How heavy a negative particle must be to bind to (e⁻, e⁺)

Particle 1 is e⁻ with mass 1, and particle 3 is e⁺ with mass 1, in units of the electron's mass. Particle 2 has particle 1's charge and a mass m ≤ 1. All are nonrelativistic point charges in continuous space, and with ħ = e = 1,
H = p₁²/2 + p₂²/(2m) + p₃²/2 − 1/r₁ − 1/r₂ + 1/r₁₂,
where r₁ and r₂ are measured from particle 3 and p₃ = −p₁ − p₂. H has a level below the 1s energy of (e⁻, e⁺) exactly when m exceeds a critical mass m*. Enclose m*.

Bounds are rounded outwards (lower ones down, upper ones up), with the k from which M ≥ 0 rounded up and each k at which ⟨M⟩ = 0 down. The bounds on m* and their gap come from the printed numbers.

Scaling. The pair's reduced mass is 0.5. In its Bohr units, with k = 0.5/m, binding means that M = 0.5p₁²/2 + k p₂²/2 + 0.5p₃²/2 − 1/r₁ − 1/r₂ + 1/r₁₂ + ½ has a negative level.

No binding. M is linear in the inverse masses, so it is 0.5 times a system with particle 3 fixed plus 0.5 times one with particle 1 fixed, and k can be shared out between them. In the first, Cauchy–Schwarz gives 1/r₁₂ ≥ Π/d(r₂), where Π projects on particle 1's 1s state, in which r₁₂ has the mean d(r) = r + 1/r − (1/r + ½)exp(−2r). The zero-energy solution in 1/d − 1/r has no node at k = 1.58, and outside Π the energy is at least ⅜ − 1/3.16 > 0. In the second, particle 3's energy is at least the certified H₂⁺ curve, in which the zero-energy solution has no node at k = 1.39. So M ≥ 0 from k = 0.5 × 1.58 + 0.5 × 1.39 ≤ 1.485 on, and m* ≥ 0.3367.

Binding. A trial function has ⟨M⟩ < 0 for every k below the one at which ⟨M⟩ vanishes, and the largest such k is a generalized eigenvalue. That proves binding only if k ≥ 0.5, since for m > 1 the pair (2, 3) would set the threshold. The functions are
ψ = P(Ω) exp(−r₁ − 0.225r₂ − 0.225r₁₂) + P(Ω) exp(−0.48r₁ − 0.8r₂ − 0.48r₁₂) + P(Ω − 1) exp(−r₁ − 0.008r₂ − 0.008r₁₂),
where each P(n) is any polynomial of degree n in r₁, r₂, r₁₂ (absent for n < 0).
Ω | terms | ⟨M⟩ = 0 at k | m* ≤ | ⟨r₁⟩ | ⟨r₂⟩ | seconds
0 | 2 | 0.0060 | none | 1.78 | 1.78 | 0.01
1 | 9 | 0.6423 | 0.7785 | 1.50 | 90.5 | 0.02
2 | 24 | 0.6972 | 0.7172 | 1.51 | 60.5 | 0.03
3 | 50 | 0.7131 | 0.7012 | 1.51 | 151 | 0.1
4 | 90 | 0.7147 | 0.6996 | 1.51 | 141 | 0.3
5 | 147 | 0.7161 | 0.6983 | 1.51 | 199 | 0.9
6 | 224 | 0.7163 | 0.6981 | 1.51 | 218 | 2
7 | 324 | 0.7166 | 0.6978 | 1.50 | 258 | 5
The mean distances are the trial function's. At Ω = 5, leaving out exp(−0.48r₁ − 0.8r₂ − 0.48r₁₂) gives k = 0.7125 and leaving out exp(−r₁ − 0.008r₂ − 0.008r₁₂) gives k = 0.6853.

So 0.3367 ≤ m* ≤ 0.6978, a gap of 52% of the upper end. For a real particle:
particle 2 | m | k | verdict
e⁻ | 1 | 0.500 | binds